Certifying the spin gap of an acyclic C₁₂H₁₄ hydrocarbon in the Pariser–Parr–Pople model

The molecule is C₁₂H₁₄, with the SMILES C=CC=CC(=C)C(=C)C=CC=C. Its 12 carbons, numbered in that order, have one π orbital each, and the 11 bonds are 1–2–3–4–5–6, 7–8, 9–10–11–12, 5–7 and 7–9. The Hamiltonian is H = −Σ tᵢⱼhᵢⱼ + U Σ nᵢ↑nᵢ↓ + Σ Vᵢⱼ(nᵢ − 1)(nⱼ − 1), where hᵢⱼ = Σσ (c†ᵢσ cⱼσ + h.c.) hops along a bond. The hopping tᵢⱼ is 2.2 eV on 2–3, 4–5, 5–7, 7–9 and 10–11, and 2.6 eV on the other bonds, with U = 11.26 eV. The geometry is idealized as flat, with bonds of 1.4 Å and 120° angles; 1–2–3–4, 2–3–4–5, 3–4–5–7, 4–5–7–9, 5–7–9–10, 7–9–10–11 and 9–10–11–12 are trans. The last sum has each pair of atoms once. At r Å apart, Vᵢⱼ is Ohno's form U/√(1 + (Ur/14.4)²) rounded to 0.01 eV, which at the shortest distances gives 7.59 eV at 1.40 Å, 5.25 eV at 2.425 Å and 4.68 eV at 2.80 Å.

For 12 π electrons in this finite lattice model, E(S) is the lowest energy with total spin S. Which spin lies lowest, and by how much?

Bounds are rounded outwards (lower ones down, upper ones up). Gaps and percentages come from the rounded numbers.

The Hückel levels are ±5.0402, ±4.1276, ±3.5380, ±2.5311, ±1.4355 and ±1.1551 eV, so 12 free electrons close a shell below a gap of 2.3102 eV. Atom by atom, the frontier orbitals are (0.30, 0.13, −0.28, −0.24, 0.21, 0.47, −0.21, −0.47, 0.24, 0.28, −0.13, −0.30) at −1.1551 eV and (0.30, −0.13, −0.28, 0.24, 0.21, −0.47, 0.21, −0.47, 0.24, −0.28, −0.13, 0.30) at 1.1551 eV. Atoms 1, 3, 5, 8, 9 and 11 form one sublattice, against six in the other, so Ovchinnikov's rule suggests S = 0. The table has the first four of the seven possible spins.

S | multiplets | free electrons | E(S) ≤ (Lanczos vector)
0 | 226,512 | −35.66 | −25.536
1 | 382,239 | −33.34 | −23.496
2 | 196,625 | −30.47 | −21.200
3 | 44,044 | −25.41 | −17.464

The trial states suggest Δ = E(1) − E(0) ≈ 2.040 eV, but a positive lower bound on Δ needs a lower bound on E(1) above −25.536 eV. We minimize ⟨H⟩ over moments for which ⟨A†B⟩ is a positive semidefinite matrix, and verify the dual solution in interval arithmetic. The sector enters as ⟨A†Z⟩ = 0 for Z = Σnᵢ − 12 and the total Sᶻ − S and S⁺, which annihilate a multiplet's top state. Moments are averaged over particle–hole conjugation and the symmetry (1↔12, 2↔11, 3↔10, 4↔9, 5↔7, 6↔8). Rung 0 draws A and B from 1, cᵢσ, nᵢ, nᵢ↑nᵢ↓, cᵢ↑cᵢ↓ and the spins Sᵢ, and each later rung adds a family, all together with adjoints, spin-rotated images and i ↔ j.

rung | added | moments | seconds | E(0) ≥ | E(1) ≥ | Δ ≥ | Δ ≤
0 | – | 171 and 294 | 0.5 | −35.656 | −33.345 | −7.809 | 12.160
1 | nᵢ↓cᵢ↑ on the 12 atoms | 222 and 396 | 0.6 | −29.371 | −28.110 | −2.574 | 5.875
2 | c†ᵢσ cⱼσ′ and cᵢσ cⱼσ′ on the 11 bonds | 439 and 911 | 3.2 | −26.202 | −24.774 | 0.762 | 2.706
3 | Sᶻᵢcⱼ↑ + S⁻ᵢcⱼ↓ on the 11 bonds | 597 and 1222 | 4.6 | −26.011 | −24.390 | 1.146 | 2.515
4 | nᵢcⱼ↑ on the 11 bonds | 841 and 1711 | 9.6 | −25.810 | −24.200 | 1.336 | 2.314
5 | c†ⱼ↓cᵢ↑cᵢ↓ on the 11 bonds | 1171 and 2372 | 23 | −25.740 | −24.057 | 1.479 | 2.244
6 | Sᶻᵢcₖ↑ + S⁻ᵢcₖ↓ on the 12 pairs i, k two bonds apart | 1625 and 3330 | 47 | −25.700 | −23.974 | 1.562 | 2.204

Rung 2 is the first to prove Δ > 0, and the last bracket is 31% as wide as the expected gap. For the other spins, rung 2 without the condition on S⁺ gives E(S) ≥ −22.218 eV for all S ≥ 2. So the ground state is a singlet, as the sublattice count suggested, and these bounds put every other spin at least 1.562 eV higher. The differences of each rung's two lower bounds, 1.261, 1.428, 1.621, 1.610, 1.683 and 1.726 eV from rung 1 on, are only estimates. At rung 4, a rotation-invariant mixture with only ⟨S²⟩ ≥ 2 has 841 moments and gives E(1) ≥ −25.617 eV, a loss of 1.417 eV. Keeping Sᶻ = 1 but dropping the condition on S⁺ gives −24.202 eV, a loss of 0.002 eV.

Some uncertified moments at rung 6, beside the symmetry-averaged trial states', are:

moment | S = 0, optimum | S = 0, trial | S = 1, optimum | S = 1, trial
⟨Sᶻ₁⟩ | 0.000 | 0.000 | 0.107 | 0.103
⟨Sᶻ₂⟩ | 0.000 | 0.000 | 0.001 | −0.009
⟨Sᶻ₃⟩ | 0.000 | 0.000 | 0.089 | 0.102
⟨Sᶻ₄⟩ | 0.000 | 0.000 | 0.056 | 0.057
⟨Sᶻ₅⟩ | 0.000 | 0.000 | 0.025 | 0.026
⟨Sᶻ₆⟩ | 0.000 | 0.000 | 0.223 | 0.222
⟨h₁₂⟩ | 1.752 | 1.771 | 1.562 | 1.607
⟨h₂₃⟩ | 0.687 | 0.658 | 0.891 | 0.849
⟨h₃₄⟩ | 1.657 | 1.678 | 1.341 | 1.331
⟨h₄₅⟩ | 0.691 | 0.649 | 0.936 | 0.906
⟨h₅₆⟩ | 1.652 | 1.687 | 1.234 | 1.242
⟨h₅₇⟩ | 0.605 | 0.565 | 0.800 | 0.765
electrons per orbital at −1.4355 | 1.891 | 1.896 | 1.663 | 1.644
electrons per orbital at −1.1551 | 1.862 | 1.873 | 1.278 | 1.333
electrons per orbital at 1.1551 | 0.138 | 0.127 | 0.722 | 0.667
electrons per orbital at 1.4355 | 0.109 | 0.104 | 0.337 | 0.356